Stark shift of 2-methylimidazole at 15 kV/cm

Treat 2-methylimidazole (SMILES Cc1ncc[nH]1) as a rigid rotor with principal axes a, b and c, ignoring nuclear spin. Its calculated dipole (B3LYP/def2-SVPD) is 0.53 D along the a axis and 3.57 D along the b axis. With no angular momentum about the field, a state is a function of the field's direction n = (x, y, z) in the frame (a, b, c). In GHz, with its rounded rotational constants, a coupling of 0.5034 per D·kV/cm and L = −i n×∇ on the unit sphere,

H = 8.88 L_x² + 3.59 L_y² + 2.6 L_z² − 4x − 27y.

Bound its lowest eigenvalue E, and how well 15 kV/cm orients the dipole. All claims are about this model, not about experiment.

Bounds, including derived ones and any figure marked "at least", are rounded outwards (lower ones down, upper ones up), and the field term's minimum is rounded down. Gaps and percentages come from the printed bounds.

The field term alone gives E ≥ −27.2947. To use the kinetic energy, take Barta's bound E ≥ min Hψ/ψ with ψ = exp(k·n). The linear part of this local energy is (6.19k_x − 4)x + (11.48k_y − 27)y, when k_z = 0, and the rest is −8.88(n×k)_x² − 3.59(n×k)_y² − 2.6(n×k)_z². Cancelling the linear part, with k ≈ (0.646, 2.35, 0), proves E ≥ −50.7, worse than before. The better choice k = (0.2, 1.06, 0) has

Hψ/ψ ≈ −2.762x − 14.831y − 2.921x² + 1.102xy − 0.104y² − 10.121z².

Add 10.13(x² + y² + z² − 1), which is zero, and complete the squares:

7.209(x + 0.07646y − 0.1916)² + 9.984(y − 0.7322)² + 0.008832z² − 15.747.

Done in exact fractions, this gives E ≥ −15.75.

From above, k = (0.3, 1.5, 0) has |⟨n⟩| = coth 2|k| − 1/(2|k|) = 0.677552, with |k| = 1.52971, and energy (0.677552/1.52971)(3.095·0.3² + 5.74·1.5² − 4·0.3 − 27·1.5). Hence E ≤ −12.62.

For a convergent ladder, keep the spherical harmonics up to J, and within the rest replace the field term by its minimum, about −27.2947. That lowers H and leaves only shell J + 1 coupled; higher shells lie above 2.6(J + 2)(J + 3) − 27.2947. At J = 0 the coupled levels solve E = −4²/[3(−21.10 − E)] − 27²/[3(−15.81 − E)], the rest of shell 1 lies at −14.82, and the bound is the least of all these.

J | lower | Ritz (upper) | gap/|E| | time
0 | −26 | 0 | 202% | 5 ms
1 | −16.5 | −11.0 | 43% | 5 ms
2 | −13.00 | −12.72 | 2.2% | 5 ms
3 | −12.8644 | −12.8563 | 0.063% | 6 ms
4 | −12.86171 | −12.86156 | 0.0012% | 9 ms
5 | −12.861670 | −12.861667 | 2.3×10⁻⁵% | 9 ms
6 | −12.861669 | −12.861668 | 7.8×10⁻⁶% | 10 ms

So the exponentials miss E by 22% from below and 1.9% from above, and the ladder passes them at J = 2 and J = 2. Second-order perturbation theory, −(4²/6.19 + 27²/11.48)/3 = −22.03, is too low by at least 9.1. Harmonic libration about the field, with quanta 11.91 and 21.88, gives half their sum less 27.2947, or −10.4, too high by at least 2.4. Taken alone, the dipole along a gives [−0.78933, −0.78932] and the dipole along b gives [−12.591, −12.590]; their sum is too low by at least 0.51.

E is concave in the field, and its slope against the relative field is −√(4² + 27²)⟨cos⟩, for the angle between dipole and field. At 14.85 and 15.15 kV/cm it is at least −12.67566 and −13.04816, against at most −12.86166 midway. So (−12.67566 + 12.86166)/0.01 ≤ √(4² + 27²)⟨cos⟩ ≤ (−12.86166 + 13.04816)/0.01, and for 2-methylimidazole ⟨cos⟩ lies in [0.6814, 0.6833]. The last Ritz state has ⟨n⟩ = (0.135, 0.67, 0), uncertified, for a dipole along (0.147, 0.989, 0). The next eigenvalue of this H, 6.19 above E without a field, lies in [−1.183193, −1.183191] by the last row's matrices, which is 11.6784 to 11.6785 above it.

Gaps and ratios use the printed bounds unless stated. Intermediate decimals and uncertified values are each rounded from full precision. The comparisons with E use the table's best bounds, which are tighter than the worked exponentials'.